LiH³⁺ at a bond length of 1.5 in a trap: finding a lower bound with a short, complete proof

An electron moves around two fixed nuclei on the z axis: A, of charge 3, at z = −0.75, and B, of charge 1, at z = 0.75. Its distances are a from A, b from B and r from the origin. A harmonic trap of frequency 3 is centred on the origin. E is the ground-state energy. In atomic units, without the constant Coulomb energy between A and B,
  H = −∇²/2 + V, with V = −3/a − 1/b + 9r²/2.
A large variational calculation gives a computed E, which guides the searches but is not used in the proofs. The task is to prove a lower bound without a basis set, and to find an upper bound.

Use the prolate spheroidal coordinates λ = 2(a + b)/3 and μ = 2(a − b)/3, and let p = λ² − μ², so that λ ≥ 1, −1 ≤ μ ≤ 1 and V = 81(−1 + λ² + μ²)/32 − 16λ/(3p) + 8μ/(3p). The lowest state is unique and has no nodes, so it is a function of λ and μ. With Δ = ∇²,
  |∇λ|² = 16(λ² − 1)/(9p), |∇μ|² = 16(1 − μ²)/(9p), ∇λ·∇μ = 0, Δλ = 32λ/(9p), Δμ = −32μ/(9p).

The local energy of φ = exp(−S) is
  W = Hφ/φ = V + ΔS/2 − |∇S|²/2.
For any state ψ of this form, integration by parts gives ⟨ψ|H − W|ψ⟩ = ∫|∇ψ − ψ∇φ/φ|²/2 ≥ 0, so E ≥ inf W (Barta's inequality). Here S must be finite inside the region. It may have cusps, but no kink across a surface, which would add a delta function to W. To be checked by hand, the proof must be short, so allow at most 30 terms in the numerator of W minus a constant, as one fraction in λ and μ. Limits are for ε → 0⁺. Proved bounds are rounded outwards.

A beam search adds simple terms to S one at a time, within that limit, with constants sized from the variational calculation. At each step it keeps up to three forms of S, judged by their gap to the computed E and the length of the numerator, and in all it tries about 210. The steps below retrace the start of the winning form, and show in hindsight that all but the last fall short of the final bound. Each new term is compared with others that are picked afterwards, from those that do clearly worse, or from the best few of those that are too long for the search.

Start with S = αλ + βμ, for which
  W = −8α²(λ² − 1)/(9p) − 8β²(1 − μ²)/(9p) + 81(−1 + λ² + μ²)/32 + 16(α − 3)λ/(9p) + 8(3 − 2β)μ/(9p).
A search over simple configurations finds a few that bound inf W from above.
  At λ = 1.2, μ = −1 (on the axis, 0.15 from A), W is W₁ = −8α²/9 + 160α/33 + 400β/99 − 111943/6600.
  At λ = 1.2, μ = 1 (on the axis, 0.15 from B), W is W₂ = −8α²/9 + 160α/33 − 400β/99 − 31943/6600.
So inf W ≤ W₁/2 + W₂/2 = −8α²/9 + 160α/33 − 23981/2200, which is concave. Whatever the coefficients, that is at most −4.2.

Some candidates for a term γf, with all the coefficients optimized (computed):
  f | terms in the numerator | best γ | inf W
  1/(1 + λ + μ) | 44 | −0.51 | −4.32
  1/λ | 10 | 0.72 | −3.81
  μ²/(1 + μ²) | 27 | −0.46 | −3.42
  μ⁴ | 11 | −0.10 | −2.75
  μ³ | 9 | no gain (meaning under about 1% of what is left to gain)
  ln(1 + μ²) | 17 | −0.33 | −3.16
  1/(3 + λ − μ) | 44 | −7.5 | −4.13
The winning form has f = μ⁴, for which Δf = 64(3μ² − 5μ⁴)/(9p), so that S = αλ + βμ + γμ⁴ and
  W = −8α²(λ² − 1)/(9p) + 81(−1 + λ² + μ²)/32 + 16(α − 3)λ/(9p) + 8(3 − 2β)μ/(9p) + 32γμ²(1 − μ²)/(3p) − 64γμ⁴/(9p) − 8(1 − μ²)(β + 4γμ³)²/(9p).
A search over simple configurations finds a few that bound inf W from above.
  At λ = 1.2, μ = −2/3 (0.40 from A), W is W₁ = −11α²/28 − 125β²/252 + 2000βγ/1701 − 32000γ²/45927 + 15α/7 + 25β/21 + 100γ/81 − 33463/5600.
  At λ = 1.1, μ = −1 (on the axis, 0.075 from A), W is W₂ = −8α²/9 + 1760α/189 + 1600β/189 − 6400γ/189 − 7574537/201600.
  At λ = 1.2, μ = 0 (in the midplane), W is W₃ = −22α²/81 − 50β²/81 + 40α/27 − 23981/7200.
So inf W ≤ 3W₁/4 + W₂/16 + 3W₃/16 = −1213α²/3024 − 1475β²/3024 + 500βγ/567 − 8000γ²/15309 + 1865α/756 + 1075β/756 − 25γ/21 − 24044957/3225600, which is concave. Whatever the coefficients, that is at most −2.6.

Some candidates for a term δf, with all the coefficients optimized (computed):
  f | terms in the numerator | best δ | inf W
  ln(1.2 + μ) | 20 | −0.025 | −2.73
  λ² | 12 | 0.64 | −2.20
  ln(λ² + μ²) | 36 | −0.14 | −2.72
  μ² | 11 | −0.060 | −2.73
  λμ² | 18 | −0.044 | −2.73
  ln(0.5 + λ² − μ²) | 39 | −0.062 | −2.70
The winning form has f = λ², for which Δf = 32(3λ² − 1)/(9p), so that S = αλ + βμ + γμ⁴ + δλ².
The winning form has one more term, μ⁵, which raises inf W to about −2.180 (computed). But no short proof is found beyond this step, so stop here.
This step's optimum has α ≈ 1.46, β ≈ 1.40, γ ≈ −0.0955 and δ ≈ 0.643, and gives inf W ≈ −2.196. To leave room to round the coefficients, aim for E ≥ −2.2. No short proof of that is found, so settle for E ≥ −2.21. The best bound proved along the way is E ≥ −2.2, with S = 291λ/200 + 279μ/200 − 19μ⁴/200 + 129λ²/200, but its proof is not short enough to check by hand.

Round the coefficients to fractions one at a time, optimizing the rest again. Repeat with larger denominators, and keep the shortest proof found. With S = 1.455λ + 1.395μ − 0.095μ⁴ + 0.645λ²,
  p(V + 2.21) = −16λ/3 − 257λ²/800 + 81λ⁴/32 + 8μ/3 + 257μ²/800 − 81μ⁴/32
  pΔS/2 = −86/75 + 194λ/75 + 86λ²/25 − 62μ/25 − 76μ²/75 + 76μ⁴/45
  p|∇S|²/2 = 8(291/200 + 129λ/100)²(λ² − 1)/9 + 8(1 − μ²)(279/200 − 19μ³/50)²/9
The variables separate, as p(W + 2.21) = F + G with
  F = 11027/15000 + 2213λ/3750 + 54323λ²/20000 − 4171λ³/1250 + 21041λ⁴/20000
  G = 14μ/75 − 1661μ²/2400 − 1213μ⁴/1440 − 8(1 − μ²)(279/200 − 19μ³/50)²/9
Numerically, F is lowest near λ = 1.00, at 1.7567, and G near μ = −0.88, at −1.7540. As p > 0, it is enough to prove F ≥ 1.755 and G ≥ −1.755.
Clearing the denominators of F,
  N = 60000(F − 1.755) = −61192 + 35408λ + 162969λ² − 200208λ³ + 63123λ⁴
Put λ = 1 + w, with w ≥ 0. Then
  N = 100 + 13214w − 58917w² + 52284w³ + 63123w⁴
Rounding each coefficient down gives N ≥ 100Q, where
  Q = 1 + 130w − 590w² + 520w³ + 630w⁴
    Its terms come closest to cancelling near w = 0.37, so try simple squares, including some that are small there, and choose among them by linear programming:
    = 5w(13 + 6w)(2 − 5w)²/2 + 1 + 15w³/2 + 255w⁴
Clearing the denominators of G,
  M = 180000(1.755 + G) = 4536 + 33600μ + 186789μ² + 169632μ³ − 151625μ⁴ − 169632μ⁵ − 23104μ⁶ + 23104μ⁸
Put μ = 2v − 1, with 0 ≤ v ≤ 1. Then
  M = 6100 − 237900v + 3059260v² − 14015456v³ + 31476080v⁴ − 42394624v⁵ + 39923712v⁶ − 23658496v⁷ + 5914624v⁸
    = 2(1 − v)²(12 − 224v + 429v²)²(21 + 17v²) + 6300v²(1 − 16v + 28v²)²(1 − v) + 33999v²(1 − 3v + 2v²)² + (1 − v)²(6 + 16741v² + 9828v⁴ + 4336v⁵ + 126192v⁷) + 2v⁶(1 − v²)(45193 + 63096v) + 46(1 − v²)³ + 73300v⁷
In the final forms, every term is a product of squares and of factors that are nonnegative in the allowed ranges, so W ≥ −2.21 everywhere, and E ≥ −2.21.

For an upper bound, try ψ = P exp(−S), with S = αλ and P a polynomial. With the parameters optimized (computed), a constant polynomial gives −0.8519. Add up to three more terms, one at a time, for as long as each closes at least 5% of the gap to the computed E and leaves the working short.
For the first of them, 11 candidates are tried. The best, and a few of those that do clearly worse, would give:
  μ³: −1.4478
  μ: −1.8065
  λ²: −0.8934
Keep μ.
The other 10 are tried for the next term, and are listed in the same way:
  μ²: −2.0553
  μ³: −1.8148
  λμ²: −2.0409
Keep μ².
The other nine are tried for the next term, and are listed in the same way:
  λ²μ²: −2.0565
  λμ²: −2.0553
  λ: −2.0553
  μ³: −2.0976
Keep μ³.

Take S = 13λ/4 and P = 5 − 7μ + 6μ² − 3μ³. By the variational principle E ≤ ⟨WP² + |∇P|²/2⟩/⟨P²⟩, where ⟨X⟩ is the mean of X with weight exp(−2S). Here
  W = V + ΔS/2 − |∇S|²/2 = 169/(18p) − 81/32 + 4λ/(9p) + 8μ/(3p) − 169λ²/(18p) + 81λ²/32 + 81μ²/32
  P² = 25 − 70μ + 109μ² − 114μ³ + 78μ⁴ − 36μ⁵ + 9μ⁶
  |∇P|²/2 = 8(49 − 168μ + 221μ² − 48μ³ − 189μ⁴ + 216μ⁵ − 81μ⁶)/(9p)
The volume element is proportional to λ² − μ², with μ from −1 to 1 and λ from 1 to ∞. Every integrand is then a polynomial times exp(−kλ), and the integrals Aₙ of λⁿ exp(−kλ) obey Aₙ = A₀ + nAₙ₋₁/k.
With the exact means, ⟨P²⟩ ≈ 62.3600 and ⟨WP² + |∇P|²/2⟩ ≈ −130.688, which proves E ≤ −2.0957.

Together, −2.21 ≤ E ≤ −2.0957, a window of 0.1143.